Is the ground state in a magnetic field rotationally symmetric?

(a) A particle in the plane has H = −∇² − BL + B²r²/4 + v, with L its angular momentum, B = 4 and v = r⁶/2 − 8r². Let E(m) be its lowest energy with L = m. Without a field the ground state has m = 0. Prove or refute that it still has.
(b) As in (a), with B = 6.

Bounds are rounded outwards (lower ones down, upper ones up). Differences and percentages come from the rounded numbers as printed.

(a) For ψ = rᵐe^(imθ)f(r) with m ≥ 0, f is a radial function in 2m + 2 dimensions with V = v + B²r²/4 − mB, and E(−m) = E(m) + 2mB.

For m = 3, V = r⁶/2 − 4r² − 12. Take f = φ = r² e^(−3r²/2), so that f′/φ = 2/r − 3r. Averaging over the normalized φ², ⟨rⁿ⁺²⟩/⟨rⁿ⟩ = (n + 12)/6, so ⟨1/r²⟩ = 3/5, ⟨r²⟩ = 2 and ⟨r⁶⟩ = 112/9. Then
  kinetic = ⟨9r² − 12 + 4/r²⟩ = 18 − 12 + 12/5 = 42/5
  potential = ⟨r⁶/2 − 4r² − 12⟩ = 56/9 − 8 − 12 = −124/9
and E(3) ≤ 42/5 − 124/9 = −242/45 < −5.37.

For m = 0, V = r⁶/2 − 4r². For real W(r), integrating ‖ψ′ + Wψ‖² by parts gives H = A†A + U, with A = d/dr + W and U = V + div W − W², where div W = W′ + W/r (it is enough to treat ψ that vanish near r = 0). As A†A ≥ 0, E(0) ≥ inf U, and a number lies under U if the difference can be written with no negative term. With W = ar³, U = (1/2 − a²)r⁶ + (4a − 4)r², and inf U is largest near a = 0.581. For W = r³/2,
  div W = 2r² and W² = r⁶/4
  U = r⁶/4 − 2r²
  U + 9/4 = r⁶/4 − 2r² + 9/4 = (1/4)r²(r² − 2)² + (r² − 3/2)² ≥ 0
so E(0) ≥ −9/4 = −2.25.

So the claim is false. Uncertified, the levels for m = 0 to 5 are −1.220, −3.642, −5.006, −5.592, −5.536 and −4.923. The proved E(0) − E(3) ≥ −2.25 + 5.37 = 3.12 is 71% of the numerical difference.

(b) For m = 5, V = r⁶/2 + r² − 30. Take f = φ = r² e^(−2r²), so that f′/φ = 2/r − 4r. Averaging over the normalized φ², ⟨rⁿ⁺²⟩/⟨rⁿ⟩ = (n + 16)/8, so ⟨1/r²⟩ = 4/7, ⟨r²⟩ = 2 and ⟨r⁶⟩ = 45/4. Then
  kinetic = ⟨16r² − 16 + 4/r²⟩ = 32 − 16 + 16/7 = 128/7
  potential = ⟨r⁶/2 + r² − 30⟩ = 45/8 + 2 − 30 = −179/8
and E(5) ≤ 128/7 − 179/8 = −229/56 < −4.08.

For m = 0, V = r⁶/2 + r². With W = ar, U = r⁶/2 + (1 − a²)r² + 2a, and inf U is largest near a = 1.35. For W = 3r/2,
  div W = 3 and W² = 9r²/4
  U = r⁶/2 − 5r²/4 + 3
  U − 17/8 = r⁶/2 − 5r²/4 + 7/8 = (r² − 1)²(r²/2 + 7/8) + r⁴/8 ≥ 0
so E(0) ≥ 17/8 > 2.12.

So the claim is false. Uncertified, the levels for m = 0 to 5 are 2.794, 0.298, −1.584, −2.924, −3.773 and −4.173. The proved E(0) − E(5) ≥ 2.12 + 4.08 = 6.2 is 89% of the numerical difference.